Gap of an XYZ ferromagnet at its factorizing field on the checkerboard lattice

Spins ½ sit on the checkerboard lattice (each site has 4 axial bonds and 2 diagonal bonds). H sums a term h over the bonds: P + (2/3)Q on axial bonds and 2P + (4/3)Q on diagonal bonds, where P projects on 2|↑↑⟩ − 3|↓↓⟩ and Q on the singlet. Bound the least nonzero level Δ in the limit of large tori.

All bounds are rounded outwards (lower ones down, upper ones up). The percentage width comes from the printed bounds.

In Pauli matrices, h = 5/12 − (31/78)XX′ + (5/78)YY′ + (1/12)ZZ′ − (5/52)(Z + Z′) on axial bonds and h = 5/6 − (31/39)XX′ + (5/39)YY′ + (1/6)ZZ′ − (5/26)(Z + Z′) on diagonal bonds. The two uniform products of |↑⟩ ± (√6/3)|↓⟩ have zero energy, and overlap by 1/5 per site.

Upper bounds. Call one ground state's spin 0 and the orthogonal spin 1. Then h on axial bonds gives 01 the energy 31/39 and 11 the energy 1/13, with amplitude 5/39 for 01 ↔ 10 and −√6/13 for 01 ↔ 11; h on diagonal bonds gives 01 the energy 62/39 and 11 the energy 2/13, with amplitude 10/39 for 01 ↔ 10 and −2√6/13 for 01 ↔ 11. Waves of a few flips become orthogonal to both ground states on large tori. One flip spread evenly over all sites costs 4 × 12/13 + 2 × 24/13 = 96/13. The normalized uniform waves of one flip, two on axial bonds and two on diagonal bonds have the matrix [[96/13,−4√3/13,−4√6/13], [−4√3/13,457/39,10√2/39], [−4√6/13,10√2/39,126/13]], whose lowest level gives Δ ≤ 7.13. The best one-flip Bloch wave found gives Δ ≤ 5.85. Bloch waves of all configurations within 1 move of one flip (8 per cell, 0.04 s) give 5.82, and 99.5% of the best one's weight is on single flips. Allowing up to 4 moves gains nothing in the first 3 digits.

Lower bounds come from H² ≥ γH. In H², products of disjoint bonds are ≥ 0, and adjacent ones obey {h,h′} ≥ −c(h + h′), with c set by the worse parity sector of three spins:
axial then axial, on ↓↑↑, ↑↓↑, ↑↑↓, ↓↓↓: h + h′ = [[25,−13,0,−18], [−13,26,−13,0], [0,−13,25,−18], [−18,0,−18,54]]/39, {h,h′} = [[312,−325,493,−720], [−325,338,−325,468], [493,−325,312,−720], [−720,468,−720,1458]]/1521, c = 181/975
axial then diagonal, on ↓↑↑, ↑↓↑, ↑↑↓, ↓↓↓: h + h′ = [[37,−13,0,−36], [−13,39,−26,0], [0,−26,38,−18], [−36,0,−18,81]]/39, {h,h′} = [[624,−650,986,−1440], [−650,676,−650,936], [986,−650,624,−1440], [−1440,936,−1440,2916]]/1521, c = 0.2638 ≤ 0.264
diagonal then diagonal, on ↓↑↑, ↑↓↑, ↑↑↓, ↓↓↓: h + h′ = [[50,−26,0,−36], [−26,52,−26,0], [0,−26,50,−36], [−36,0,−36,108]]/39, {h,h′} = [[1248,−1300,1972,−2880], [−1300,1352,−1300,1872], [1972,−1300,1248,−2880], [−2880,1872,−2880,5832]]/1521, c = 362/975
Also (2/3)h ≤ h² ≤ h on axial bonds and (4/3)h ≤ h² ≤ 2h on diagonal bonds. So the weakest bonds, the diagonal ones, are left with γ = 4/3 − 8 × 0.264 − 2 × 362/975 ≈ −1.5, which proves nothing.

Knabe's argument squares the star of bonds at each site, which counts each adjacent pair once and each h² twice. The star of 6 has gap ≥ 0.775. Then the weakest bonds, the diagonal ones, are left with γ = 0.775 + 0.775 − 2 ≈ −0.45, which proves nothing.
The triangles of bonds have gap ≥ 1.42 (a root of 507x² − 2379x + 2356). Square each instead, correct the count of h², and pay c for the adjacent pairs left over. Then the weakest bonds, the diagonal ones, are left with γ = 2 × 1.42 − 2 − 4 × 0.264 − 2 × 362/975 ≈ −0.96, which proves nothing.

A semidefinite program instead splits H² − γH, sharing out its nearby products and each P and Q among clusters so that every cluster's operator is ≥ 0:
clusters added | shapes so far | unknown weights | Δ ≥ | seconds
three connected sites | 5 | 14 | 0.927 | 0.03
a site with its neighbours and all their mutual bonds | 6 | 44 | 2.46 | 0.2
loops of 3, 4 and 8 sites | 8 | 58 | 3.70 | 0.8
all connected sets of 4 | 23 | 198 | 3.70 | 0.8
all connected sets of 5 | 78 | 1101 | 5.55 | 4
Without the products of disjoint bonds, the last row would give 2.08.

So 5.55 ≤ Δ ≤ 5.82, a width of 4.6% of the upper bound.